Eight protons and nine neutrons in the 0g9/2 shell with pairing and a hexadecapole force: bounds on the lowest T = 1/2 level

Eight protons and nine neutrons occupy one j = 9/2 orbit, a finite basis of 20 states, as in the simplest model of ⁹⁷Cd on a ⁸⁰Zr core. In MeV,
H = −5 n₀ − 0.6 n₁ − 0.02 n₂ + 0.4 n₃ + 0.41 n₄ + 0.02 n₅ − 0.38 n₆ − 0.26 n₇ + 0.43 n₈ − 0.13 n₉,
where n_J counts the pairs of angular momentum J = 0, …, 9 (isospin 1 for even J, 0 for odd). The pair energies are those of a hexadecapole–hexadecapole attraction, rounded, with a further 4 MeV of attraction for J = 0. Bound E, the lowest of the 25 levels with isospin T = 1/2 and any total spin I.

Bounds are rounded outwards (lower ones down, upper ones up), and the certificate's collected terms down. Gaps and percentages come from the printed numbers.

⟨H⟩ depends only on the mean n_J ≥ 0, so minimizing it under any conditions that every state obeys bounds E from below. There are 17·16/2 = 136 pairs, so E ≥ 136·(−5) = −680. Written as a sum over pairs, T² fixes Y = n₀ + n₂ + n₄ + n₆ + n₈ at T(T + 1)/2 + 3·17·15/8 = 96. These sum rules give −504.00, at n₀ = 96 and n₁ = 40.

The square of the rank-k multipole operator (k = 1, …, 9) can't be negative. Recoupled into pairs, it is G_k = 17 + 2 Σ R_k(J) n_J ≥ 0, with R_k(J) = −10(−1)^J{9/2 9/2 J; 9/2 9/2 k} (a 6j symbol). The isovector one (k ≥ 1) is G′_k = 51 + 2 (Σ_(J even) − 3 Σ_(J odd)) R_k(J) n_J ≥ 0. The three holes form pairs too. In a channel of w = 2J + 1 (singlet) or 3(2J + 1) (triplet) states, reordering the operators counts h_J = n_J + w(1 − 2·17/20) ≥ 0 of them, so n₀ ≥ 21/10, n₁ ≥ 21/10, n₂ ≥ 21/2, n₃ ≥ 49/10, n₄ ≥ 189/10, n₅ ≥ 77/10, n₆ ≥ 273/10, n₇ ≥ 21/2, n₈ ≥ 357/10 and n₉ ≥ 133/10. The SO(5) quasi-spin Casimir gives n₀ = [(17 − v)(9 − v)/4 + t(t + 1) − 3/4]/10 at seniority v and reduced isospin t. State counting allows (v, t) = (1, 1/2) and (3, 1/2), with n₀ = 16/5 and 21/10, so n₀ ≤ 16/5.

Of these 29 inequalities the minimum violates 17. Each step imposes the violated one that raises the bound most. Only the closest runners-up are named, and bounds come from the unrounded minima.
1. Imposing n₀ ≤ 16/5 gives E ≥ −75.27, at n₀ = 16/5, n₁ = 40 and n₆ = 464/5. In its place, G′₉ (which was −337) would give −160.21, G₃ (which was −236) would give −211.65 and G₅ (which was −207) would give −219.84.
2. Imposing n₈ ≥ 357/10 gives E ≥ −46.35, at n₀ = 16/5, n₁ = 40, n₆ = 571/10 and n₈ = 357/10. In its place, G′₆ (which was −58) would give −46.94, G₆ (which was −43) would give −54.03 and n₄ ≥ 189/10 would give −60.34.
3. G′₆ = 51 + (858 n₀ − 390 n₁ − 416 n₂ + 480 n₃ + 328 n₄ − 312 n₅ − 365 n₆ − 741 n₇ − 75 n₈ − 27 n₉)/429 is −33.8 there. Imposing G′₆ ≥ 0 gives E ≥ −29.83, at n₀ = 16/5, n₁ = 40, n₄ ≈ 20.92, n₆ ≈ 36.18 and n₈ = 357/10. In its place, n₄ ≥ 189/10 would give −31.42.
4. G′₂ = 51 + (66 n₀ − 174 n₁ + 43 n₂ − 69 n₃ + n₄ + 57 n₅ − 32 n₆ + 96 n₇ − 12 n₈ − 108 n₉)/33 is −201 there. Imposing G′₂ ≥ 0 gives E ≥ −16.37, at n₀ = 16/5, n₃ ≈ 16.38, n₅ ≈ 19.89, n₆ = 571/10, n₇ ≈ 3.73 and n₈ = 357/10. In its place, n₇ ≥ 21/2 would give −22.06.
5. G₂ = 17 + (66 n₀ + 58 n₁ + 43 n₂ + 23 n₃ + n₄ − 19 n₅ − 32 n₆ − 32 n₇ − 12 n₈ + 36 n₉)/33 is −48.6 there. Imposing G₂ ≥ 0 gives E ≥ −12.81, at n₀ = 16/5, n₂ ≈ 16.04, n₃ ≈ 20.15, n₆ ≈ 41.06, n₇ ≈ 13.20, n₈ = 357/10 and n₉ ≈ 6.65. In its place, n₂ ≥ 21/2 would give −14.06.
6. Imposing n₄ ≥ 189/10 gives E ≥ −12.54, at n₀ = 16/5, n₁ ≈ 0.934, n₂ ≈ 7.72, n₄ = 189/10, n₆ ≈ 30.48, n₇ ≈ 17.35, n₈ = 357/10 and n₉ ≈ 21.71. In its place, G₆ (which was −33) would give −12.59.
7. G′₄ = 51 + (2574 n₀ − 4602 n₁ + 39 n₂ + 3123 n₃ − 1051 n₄ + 153 n₅ + 984 n₆ − 1992 n₇ − 1116 n₈ − 972 n₉)/1287 is −12 there. Imposing G′₄ ≥ 0 gives E ≥ −10.53, at n₀ = 16/5, n₂ ≈ 7.72, n₃ ≈ 2.75, n₄ = 189/10, n₆ ≈ 30.48, n₇ ≈ 16.53, n₈ = 357/10 and n₉ ≈ 20.72. In its place, G₈ (which was −1.5) would give −11.71.
8. Imposing n₂ ≥ 21/2 gives E ≥ −9.19, at n₀ = 16/5, n₂ = 21/2, n₃ ≈ 3.12, n₄ = 189/10, n₆ = 277/10, n₇ ≈ 15.43, n₈ = 357/10 and n₉ ≈ 21.44. In its place, G₇ (which was −8.6) would give −10.50.
9. Imposing n₅ ≥ 77/10 gives E ≥ −9.17, at n₀ = 16/5, n₁ ≈ 0.409, n₂ = 21/2, n₄ = 189/10, n₅ = 77/10, n₆ = 277/10, n₇ ≈ 9.93, n₈ = 357/10 and n₉ ≈ 21.96. In its place, G₇ (which was −4.7) would give −9.18.
10. G₅ = 17 − (858 n₀ + 338 n₁ − 247 n₂ − 387 n₃ − 17 n₄ + 339 n₅ + 104 n₆ − 376 n₇ + 204 n₈ − 36 n₉)/429 is −2.2 there. Imposing G₅ ≥ 0 gives E ≥ −9.17, at n₀ = 16/5, n₂ = 21/2, n₃ ≈ 0.161, n₄ = 189/10, n₅ = 77/10, n₆ = 277/10, n₇ = 662/55, n₈ = 357/10 and n₉ = 784/39. In its place, n₃ ≥ 49/10 would give −9.17.
11. Imposing n₃ ≥ 49/10 gives E ≥ −9.16, at n₀ = 16/5, n₁ ≈ 5.13, n₂ = 21/2, n₃ = 49/10, n₄ = 189/10, n₅ = 77/10, n₆ = 277/10, n₇ ≈ 12.79, n₈ = 357/10 and n₉ ≈ 9.47. In its place, G′₁ (which was −62) would give −9.17.
12. G₃ = 17 − (6006 n₀ + 4550 n₁ + 2093 n₂ − 555 n₃ − 2429 n₄ − 2709 n₅ − 1120 n₆ + 1568 n₇ + 2940 n₈ − 1764 n₉)/3003 is −7.09 there. Imposing G₃ ≥ 0 gives E ≥ −7.86, at n₀ = 16/5, n₁ = 3, n₂ = 21/2, n₃ = 49/10, n₄ = 189/10, n₅ = 77/10, n₆ = 277/10, n₇ ≈ 10.44, n₈ = 357/10 and n₉ = 949/68. In its place, G₁ (which was −11) would give −7.86.
13. Imposing n₇ ≥ 21/2 gives E ≥ −7.85, at n₀ = 16/5, n₁ ≈ 2.9705, n₂ = 21/2, n₃ = 49/10, n₄ = 189/10, n₅ = 77/10, n₆ = 277/10, n₇ = 21/2, n₈ = 357/10 and n₉ ≈ 13.9295.
Now all 29 hold, and G′₆, G′₂, G₂, G′₄ and G₅ are no longer tight. For a certificate, subtract the conditions with rounded multipliers, collect terms, and give all 136 pairs the lowest coefficient:
H ≥ H − 4.0896 (16/5 − n₀) − 1.1122 h₈ − 0.69256 h₄ − 0.59917 h₂ − 0.079656 h₅ − 0.62 h₃ − 0.22354 G₃ − 0.11803 h₇ + 0.20206 (Y − 96)
≥ 27.69221 − 0.26126 n₀ − 0.26131 n₁ − 0.26131 n₂ − 0.26132 n₃ − 0.26132 n₄ − 0.26132 n₅ − 0.26132 n₆ − 0.26131 n₇ − 0.26129 n₈ − 0.26132 n₉
≥ 27.69221 − 136·0.26132 ≥ −7.85.
Leaving out one group at a time, the linear program falls to −13.77 without the hole pairs, to −9.46 without seniority and to −8.11 without the odd-rank G_k, and can spare the G′_k or the even-rank G_k.

Trial states in this sector bound E from above. The one of seniority 1, with n_J ≈ 3.20, 2.18, 10.55, 5.09, 18.98, 8.00, 27.42, 10.91, 35.85, 13.82, gives E ≤ −7.17. The best T = 1/2 vector in 35 determinants (30 ms), with n_J ≈ 3.19, 2.21, 10.54, 5.03, 19.02, 7.98, 27.44, 10.95, 35.81, 13.83, gives E ≤ −7.21. The best vector's excess of 0.64 MeV over −7.85 comes from the certificate's terms (multiplier times value in the unrounded state), led by 0.22354·1.01 for G₃ (35%), 1.1122·0.106 for h₈ (18%), 0.62·0.134 for h₃ (13%), 0.69256·0.117 for h₄ (13%) and 0.11803·0.451 for h₇ (8%).

For O of the form a†a†a† (T1) or a†a†a (T2), the three-body terms of O†O + OO† ≥ 0 cancel, which leaves 49 matrix conditions on the n_J, of size ≤ 10. Step 13 violates twelve, above all T2 at rank 5/2 and isospin 1/2. That one implies −77 n₀ − 76 n₁ + 81 n₂ + 10 n₃ + 4 n₄ + 30 n₅ − 19 n₆ + 74 n₇ − 19 n₈ − 22 n₉ ≥ 0, where step 13 has −0.11, and this cut alone gives −7.85. With all 49, a minimum (uncertified) has n_J ≈ 3.20, 2.72, 10.50, 4.90, 18.90, 7.75, 27.70, 10.82, 35.70, 13.81.
conditions | E ≥ | gap | time
sum rules | −504.00 | 9016% | <1 ms
linear program | −7.85 | 12% | 5 ms
+ T1 | −7.85 | 12% | 40 ms
+ T2 | −7.77 | 10% | 90 ms
Gaps to the upper bound are shares of the 5.51 MeV of binding below −1.70, the mean energy of all T = 1/2 states. So −7.77 ≤ E ≤ −7.21 MeV, with the lower bound from the T2 row, whose own certificate isn't printed.

For 17 nucleons, each isospin has its own value of Y, and so its own two lower bounds and upper bound:
T | levels | linear program | + T1, T2 | E ≤
1/2 | 25 | −7.85 | −7.77 | −7.21
3/2 | 10 | −6.43 | −6.38 | −5.47
This proves that T = 1/2 lies lowest, by at least 0.83 MeV.